Rydberg blockade on a 20-site fragment of the body-centred cubic lattice, at detuning Δ = 1

Among 20 atoms, the blockaded pairs are 1–3, 1–5, 2–6, 2–7, 3–8, 4–8, 4–9, 5–8, 5–9, 6–9, 6–10, 7–9, 7–10, 8–11, 9–11, 9–12, 10–12, 10–13, 11–14, 11–15, 12–14, 12–15, 12–16, 12–17, 13–16, 13–17, 13–18, 14–19, 15–19, 16–20, 18–20. No such pair may be doubly excited. In units of half the Rabi frequency, H = −Σ σˣᵢ − Δk on the allowed configurations, where k counts excited atoms and Δ = 1. Bound the lowest energy E₀.

Bounds, including those on Hψ/ψ, ⟨k⟩ and the cliques' levels, are rounded outwards (lower ones down, upper ones up). Widths come from the printed bounds.

Keeping the blockade only inside the cliques {1,3}, {2,7}, {4,9}, {5,8}, {6,10}, {11,14}, {12,16}, {13,17}, {15,19}, {18,20} enlarges the space, which can only lower the energy. Each clique is then a superatom whose drive grows as √size, with lowest level −(1 + √(1 + 4×2))/2 = −2, so E₀ ≥ −10×2 = −20.

Off-diagonal elements are ≤ 0, so E₀ ≥ min Hψ/ψ for any ψ > 0 (Barta). The N(k) configurations with k excitations leave at most F(k) atoms free to be excited. Take ψ = 1ᵏ. Then Hψ/ψ (last column) is lowest for an excited set that leaves the most free:
k | N | such a set | its free atoms | F | −k − k − F ≥
0 | 1 | {} | {1…20} | 20 | −20
1 | 20 | {1} | {2,4,6…20} | 17 | −19
2 | 159 | {3,4} | {2,5,6,7,10…20} | 15 | −19
3 | 662 | {3,4,5} | {2,6,7,10…20} | 14 | −20
4 | 1598 | {1,16,17,18} | {2,4,6…11,14,15,19} | 11 | −19
5 | 2342 | {2,10,16,17,18} | {1,3,4,5,8,9,11,14,15,19} | 10 | −20
6 | 2129 | {3,4,5,16,17,18} | {2,6,7,10,11,14,15,19} | 8 | −20
7 | 1200 | {2,10,14…18} | {1,3,4,5,8,9} | 6 | −20
8 | 407 | {2,3,4,5,10,16,17,18} | {11,14,15,19} | 4 | −20
9 | 76 | {1,2,8,9,10,14,15,16,17} | {18} | 1 | −19
10 | 6 | {1,2,8,9,10,14…18} | {} | 0 | −20
So this ψ gives E₀ ≥ −20.00. From above, ψ = 1.3ᵏ weights the rows by N×1.69ᵏ ≈ 1, 33.8, 454, 3195, 13,035, 32,286, 49,602, 47,249, 27,082, 8547, 1140. The unrounded weights give ⟨k⟩ ≥ 6.337, so E₀ ≤ −(1 + 2/1.3)⟨k⟩ ≤ −16.08.

Now let ψ be any function of k. Barta gives E₀ ≥ −19.86 if every ratio r(k) = ψ(k+1)/ψ(k) has F(k)r(k) ≤ 19.86 − k − k/r(k−1). Rounding each down:
  r(0) = 19.86/20 → 0.993
  r(1) = (19.86 − 1 − 1/0.993)/17 → 1.0501
  r(2) = (19.86 − 2 − 2/1.0501)/15 → 1.0636
  r(3) = (19.86 − 3 − 3/1.0636)/14 → 1.0028
  r(4) = (19.86 − 4 − 4/1.0028)/11 → 1.0791
  r(5) = (19.86 − 5 − 5/1.0791)/10 → 1.0226
  r(6) = (19.86 − 6 − 6/1.0226)/8 → 0.999
  r(7) = (19.86 − 7 − 7/0.999)/6 → 0.9754
  r(8) = (19.86 − 8 − 8/0.9754)/4 → 0.9145
  r(9) = (19.86 − 9 − 9/0.9145)/1 → 1.0185
and finally 19.86 − 10 − 10/1.0185 ≈ 0.042 ≥ 0. This is a tridiagonal eigenproblem with squared off-diagonals (k+1)F(k) = 20, 34, 45, 56, 55, 60, 56, 48, 36, 10. Rayleigh's upper bound replaces F(k) by its mean (k+1)N(k+1)/N(k), giving 20, 2²×159/20 ≈ 31.8, 3²×662/159 ≈ 37.5, 4²×1598/662 ≈ 38.6, 5²×2342/1598 ≈ 36.6, 6²×2129/2342 ≈ 32.7, 7²×1200/2129 ≈ 27.6, 8²×407/1200 ≈ 21.7, 9²×76/407 ≈ 15.1, 10²×6/76 ≈ 7.89.

Barta's and Rayleigh's bounds, each optimized separately, with parameters counted after symmetry and widths relative to the 6.8334 that driving provably gains below −10:
  ψ(k), from the two tridiagonal eigenvalues (10 parameters): [−19.8592, −16.1434], 54%
  a factor per excited atom (9 parameters): [−20.0000, −16.6985], 48%
  × a function of k (18 parameters): [−19.4071, −16.7107], 39%
  × a factor per free atom (27 parameters, 0.5 s): [−17.2127, −16.8224], 5.7%
  × second-neighbour pair factors (43 parameters, 1 s): [−17.0752, −16.8243], 3.7%
  eigenvector (all 8600 configurations): [−16.8335, −16.8334]

Eigenvectors also give E₀ ≥ −15.2579 at Δ = 0.75 and −18.554 at 1.25. By concavity in Δ, the ground state's ⟨k⟩ lies between 4(16.8334 − 15.2579) = 6.302 and 4(18.554 − 16.8334) = 6.8824.